Stretching zero-point energy of formyl bromide

Consider the 3 bonds of formyl bromide (SMILES O=CBr), leaving out all other motion: 1 is C–O (1.175 Å, a = 2.29 Å⁻¹); 2 is C–Br (1.966 Å, a = 1.55 Å⁻¹); 3 is C–H (1.095 Å, a = 2 Å⁻¹). With Δrᵢ a bond's extension and aᵢ its Morse parameter, let xᵢ = aᵢΔrᵢ ∈ ℝ, pᵢ = −i∂/∂xᵢ and yᵢ = 1 − exp(−xᵢ). Wilson's kinetic matrix and B3LYP/def2-TZVPP force constants, rounded and without couplings under 0.4%, give symmetric matrices g and f. In cm⁻¹, H = p·gp + y·fy, with

p·gp = 12.9p₁² + 3.89p₂² + 72.5p₃² − 5.5p₁p₂ − 7.8p₁p₃ − 2.9p₂p₃,
y·fy = 72100y₁² + 22100y₂² + 32000y₃² + 15000y₁y₂ + 4100y₁y₃ + 1500y₂y₃.

Bound its lowest eigenvalue E. All claims are about this model, not about experiment.

Bounds, including any figure marked "at least", are rounded outwards (lower ones down, upper ones up); within lower bounds, ε and d·η/2 are rounded up, and the bonds' energies down, while the full N is shrunk slightly. The percentages below come from the printed numbers.

Uncoupled, each bond would be a Morse oscillator with energy √(gᵢᵢfᵢᵢ) − gᵢᵢ/4, in all 961.187 + 292.232 + 1505.030 = 2758.449. Since |2gᵢⱼpᵢpⱼ| ≤ ε(gᵢᵢpᵢ² + gⱼⱼpⱼ²) for ε = |gᵢⱼ|/√(gᵢᵢgⱼⱼ), and likewise for f, paying for the cross terms leaves the shares (0.483, 0.524, 0.785) of the gᵢᵢ and (0.769, 0.783, 0.928) of the fᵢᵢ. So E ≥ 586.2 + 187.29 + 1285.8 = 2059.29, and with one quantum in bond 2 the next level is at least 2430.84.

Completing a square with any vector field F(x) gives p·gp ≥ div F − F·g⁻¹F. Take F = N(y − η) for a matrix N with diagonal d, so that div F = Σdᵢ(1 − yᵢ), and put η = f⁻¹d/2. What remains is a quadratic form, and

E ≥ tr N − d·η/2 whenever f − Nᵀg⁻¹N ⪰ 0.

For N = diag(788.7, 199.6, 1417.1) that matrix has the pivots 13500, 8930, 0.860, and E ≥ 2405.4 − 17.49. The choice N = √(gf) makes the matrix vanish. Its trace is half the sum of the harmonic frequencies 533.2, 1880.8, 3047.1, which before their rounding is at least 2730.53. It has d = (950.28, 260.90, 1519.37) and η = (0.00559, 0.00321, 0.0233), whose unrounded values give d·η/2 ≤ 20.79. A rounded version that passes the test exactly is N = [950.27, 27.19, −40.32; −143.55, 260.89, −30.84; −58.26, −3, 1519.36], which gives 2709.73.

From above, take the product of exp(−bᵢ(1 − mᵢ)xᵢ + bᵢyᵢ), with b = (74.76, 75.37, 21.01) and means ⟨y⟩ = m = (0.00561, 0.00394, 0.0233). Its energy is 1369.38 (kinetic) + 1369.34 (variances) + 20.99 (m·fm). Ritz's method multiplies it by polynomials in y. Each distance below is to the best opposite bound, 2709.74 or 2709.89, relative to the anharmonic correction 20.79.

method | bound | distance | time
N diagonal | ≥ 2387.91 | 1550% | 20 ms
N full (9 entries) | ≥ 2709.74 | 0.72% | 8 ms
degree 0 (1 function) | ≤ 2759.8 | 241% | 20 ms
degree 2 (10 functions) | ≤ 2712.2 | 12% | 20 ms
degree 4 (35 functions) | ≤ 2710.01 | 1.3% | 20 ms
degree 6 (84 functions) | ≤ 2709.90 | 0.77% | 20 ms
degree 8 (165 functions) | ≤ 2709.89 | 0.72% | 30 ms

Temple's inequality cannot start, since 2430.84 is 279 below the trial energy. So 2709.74 ≤ E ≤ 2709.89 for formyl bromide, and the uncoupled value is too high by at least 48.

Forcing some entries of N to zero, and maximizing its trace again, shows what the 3 kinds of pair with the largest |NᵢⱼNⱼᵢ| are worth; the loss is the fall in the lower bound. Couplings are relative to the geometric mean of the diagonal, and the correlation of the y's is the Ritz state's.

pairs | bonds | in g | in f | correlation | loss
(1,2) | C–O, C–Br | −0.388 | 0.188 | −0.249 | 130
(1,3) | C–O, C–H | −0.128 | 0.043 | −0.080 | 90
(2,3) | C–Br, C–H | −0.086 | 0.028 | −0.043 | 42

For other masses, recalculate the full N, and the Ritz value at degree 8 with b and m adapted to the new g. A deuteron on bond 3 makes g₃₃ = 39.07 and 2307.02 ≤ E ≤ 2307.18.

Gaps and ratios use the printed bounds unless stated. Intermediate decimals and uncertified values are each rounded from full precision. The final lower bound is that of the full N, kept to eight decimals. The rounded N that is printed proves less.